A Schur complement for the Ising model in a tilted field on an open chain of four sites

The bonds ⟨ij⟩ are 1–2, 2–3, 3–4. With Pauli matrices, H = Σ J ZᵢZⱼ − Σ h Xᵢ − Σ b Zᵢ. Enclose the lowest eigenvalue E₀ for
  (a) J = −3; h = 2; b = 2
  (b) J = −1; h = 2 on sites 1, 4 and 1 elsewhere; b = 1
  (c) J = −1; h = 2; b = 1

Bounds, including intermediate ones, are rounded outwards (lower ones down, upper ones up). Percentages come from the rounded numbers as printed.

(a) No off-diagonal element is positive, so by Perron–Frobenius some ground state is nonnegative and has every symmetry. Up to the site permutation (1 4)(2 3), the amplitudes (with their weights) are ψ₁ on ↑↑↑↑ (1), ψ₂ on ↓↑↑↑ (2), ψ₃ on ↑↓↑↑ (2), ψ₄ on ↓↓↑↑ (2), ψ₅ on ↓↑↓↑ (2), ψ₆ on ↓↑↑↓ (1), ψ₇ on ↑↓↓↑ (1), ψ₈ on ↓↓↓↑ (2), ψ₉ on ↓↓↑↓ (2), ψ₁₀ on ↓↓↓↓ (1). The weight w counts the configurations that share an amplitude. H is symmetric for the squared norm Σ wψ², and ⟨H⟩ = Σ wψ(Hψ)/Σ wψ². On the amplitudes, H acts as
  (Hψ)₁ = −17ψ₁ − 4ψ₂ − 4ψ₃
  (Hψ)₂ = −2ψ₁ − 7ψ₂ − 2ψ₄ − 2ψ₅ − 2ψ₆
  (Hψ)₃ = −2ψ₁ − ψ₃ − 2ψ₄ − 2ψ₅ − 2ψ₇
  (Hψ)₄ = −2ψ₂ − 2ψ₃ − 3ψ₄ − 2ψ₈ − 2ψ₉
  (Hψ)₅ = −2ψ₂ − 2ψ₃ + 9ψ₅ − 2ψ₈ − 2ψ₉
  (Hψ)₆ = −4ψ₂ + 3ψ₆ − 4ψ₉
  (Hψ)₇ = −4ψ₃ + 3ψ₇ − 4ψ₈
  (Hψ)₈ = −2ψ₄ − 2ψ₅ − 2ψ₇ + ψ₈ − 2ψ₁₀
  (Hψ)₉ = −2ψ₄ − 2ψ₅ − 2ψ₆ + 7ψ₉ − 2ψ₁₀
  (Hψ)₁₀ = −4ψ₈ − 4ψ₉ − ψ₁₀

Single out ψ₁, which has the lowest diagonal entry. Call its index a, and write Hₐₖ for the coefficient of ψₖ in (Hψ)ₐ. The block Q of the other amplitudes has no positive off-diagonal element. So for any positive vector u, it exceeds the diagonal matrix of the ratios dₖ = (Qu)ₖ/uₖ by a sum of squares. Eliminating those amplitudes then proves H ≥ E, if E is below every dₖ and Σₖ HₐₖHₖₐ/(dₖ − E) ≤ Hₐₐ − E. With u = (1, …, 1) the ratios are −13, −7, −11, 1, −5, −5, −7, −1, −9, and E = −19 passes:
  8/(−13 + 19) + 8/(−7 + 19) ≤ 2.0000 ≤ −17 + 19 = 2.

With u = (3, 2, 1, 1, 1, 1, 1, 1, 1) the ratios are −9, −4, −17, −5, −13, −9, −7, −1, −9, and E = −18.41 passes:
  8/(−9 + 18.41) + 8/(−4 + 18.41) ≤ 1.4054 ≤ −17 + 18.41 = 1.41.

For an upper bound, ψ = (30, 6, 4, 1, 1, 1, 1, 0, 0, 0) has Hψ = (−550, −108, −70, −23, −11, −21, −13, −6, −6, 0) and ⟨H⟩ = (−16500 − 1296 − 560 − 46 − 22 − 21 − 13)/(900 + 72 + 32 + 2 + 2 + 1 + 1) = −9229/505 ≤ −18.2752. Second-order perturbation theory, Hₐₐ − Σₖ HₐₖHₖₐ/(Hₖₖ − Hₐₐ), gives −17 − 4/5 − 1/2 = −18.3, within the bounds.

Hence −18.41 ≤ E₀ ≤ −18.2752, a gap of 11% of the trial energy's depth below the best unsymmetrized configuration (at −17). Numerically (uncertified) E₀ ≈ −18.2921, so the lower bound has 87% of the slack.

(b) Now
  (Hψ)₁ = −7ψ₁ − 4ψ₂ − 2ψ₃
  (Hψ)₂ = −2ψ₁ − 3ψ₂ − ψ₄ − ψ₅ − 2ψ₆
  (Hψ)₃ = −ψ₁ − ψ₃ − 2ψ₄ − 2ψ₅ − ψ₇
  (Hψ)₄ = −ψ₂ − 2ψ₃ − ψ₄ − ψ₈ − 2ψ₉
  (Hψ)₅ = −ψ₂ − 2ψ₃ + 3ψ₅ − ψ₈ − 2ψ₉
  (Hψ)₆ = −4ψ₂ + ψ₆ − 2ψ₉
  (Hψ)₇ = −2ψ₃ + ψ₇ − 4ψ₈
  (Hψ)₈ = −ψ₄ − ψ₅ − 2ψ₇ + ψ₈ − 2ψ₁₀
  (Hψ)₉ = −2ψ₄ − 2ψ₅ − ψ₆ + 3ψ₉ − ψ₁₀
  (Hψ)₁₀ = −4ψ₈ − 2ψ₉ + ψ₁₀

Single out ψ₁. With u = (1, …, 1) the ratios are −7, −6, −7, −3, −5, −5, −5, −3, −5, and E = −10.14 passes:
  8/(−7 + 10.14) + 2/(−6 + 10.14) ≤ 3.0309 ≤ −7 + 10.14 = 3.14.

With u = (4, 2, 2, 1, 2, 1, 1, 1, 1) the ratios are −19/4, −9/2, −13/2, −8, −8, −7, −6, −6, −5, and E = −9.22 passes:
  8/(−19/4 + 9.22) + 2/(−9/2 + 9.22) ≤ 2.2135 ≤ −7 + 9.22 = 2.22.

For an upper bound, ψ = (28, 12, 5, 3, 2, 5, 1, 1, 1, 1) has Hψ = (−254, −107, −44, −28, −19, −45, −13, −8, −13, −5) and ⟨H⟩ = (−7112 − 2568 − 440 − 168 − 76 − 225 − 13 − 16 − 26 − 5)/(784 + 288 + 50 + 18 + 8 + 25 + 1 + 2 + 2 + 1) ≤ −9.0322. Second-order perturbation theory gives −7 − 2 − 1/3 ≈ −9.333, provably too low.

Hence −9.22 ≤ E₀ ≤ −9.0322, a gap of 9.2% of the trial energy's depth below the best unsymmetrized configuration (at −7). Numerically E₀ ≈ −9.0381, so the lower bound has 97% of the slack.

(c) Now
  (Hψ)₁ = −7ψ₁ − 4ψ₂ − 4ψ₃
  (Hψ)₂ = −2ψ₁ − 3ψ₂ − 2ψ₄ − 2ψ₅ − 2ψ₆
  (Hψ)₃ = −2ψ₁ − ψ₃ − 2ψ₄ − 2ψ₅ − 2ψ₇
  (Hψ)₄ = −2ψ₂ − 2ψ₃ − ψ₄ − 2ψ₈ − 2ψ₉
  (Hψ)₅ = −2ψ₂ − 2ψ₃ + 3ψ₅ − 2ψ₈ − 2ψ₉
  (Hψ)₆ = −4ψ₂ + ψ₆ − 4ψ₉
  (Hψ)₇ = −4ψ₃ + ψ₇ − 4ψ₈
  (Hψ)₈ = −2ψ₄ − 2ψ₅ − 2ψ₇ + ψ₈ − 2ψ₁₀
  (Hψ)₉ = −2ψ₄ − 2ψ₅ − 2ψ₆ + 3ψ₉ − 2ψ₁₀
  (Hψ)₁₀ = −4ψ₈ − 4ψ₉ + ψ₁₀

Single out ψ₁. With u = (1, …, 1) the ratios are −9, −7, −9, −5, −7, −7, −7, −5, −7, and E = −11.7 passes:
  8/(−9 + 11.7) + 8/(−7 + 11.7) ≤ 4.6651 ≤ −7 + 11.7 = 4.7.

With u = (5, 4, 3, 2, 3, 3, 2, 2, 2) the ratios are −31/5, −5, −29/3, −10, −25/3, −7, −9, −7, −7, and E = −10.4 passes:
  8/(−31/5 + 10.4) + 8/(−5 + 10.4) ≤ 3.3863 ≤ −7 + 10.4 = 3.4.

For an upper bound, ψ = (27, 12, 9, 6, 4, 5, 4, 3, 3, 2) has Hψ = (−273, −120, −91, −60, −42, −55, −44, −29, −25, −22) and ⟨H⟩ = (−7371 − 2880 − 1638 − 720 − 336 − 275 − 176 − 174 − 150 − 44)/(729 + 288 + 162 + 72 + 32 + 25 + 16 + 18 + 18 + 4) = −111/11 ≤ −10.0909. Second-order perturbation theory gives −7 − 2 − 4/3 ≈ −10.333, within the bounds.

Hence −10.4 ≤ E₀ ≤ −10.0909, a gap of 10% of the trial energy's depth below the best unsymmetrized configuration (at −7). Numerically E₀ ≈ −10.0962, so the lower bound has 98% of the slack.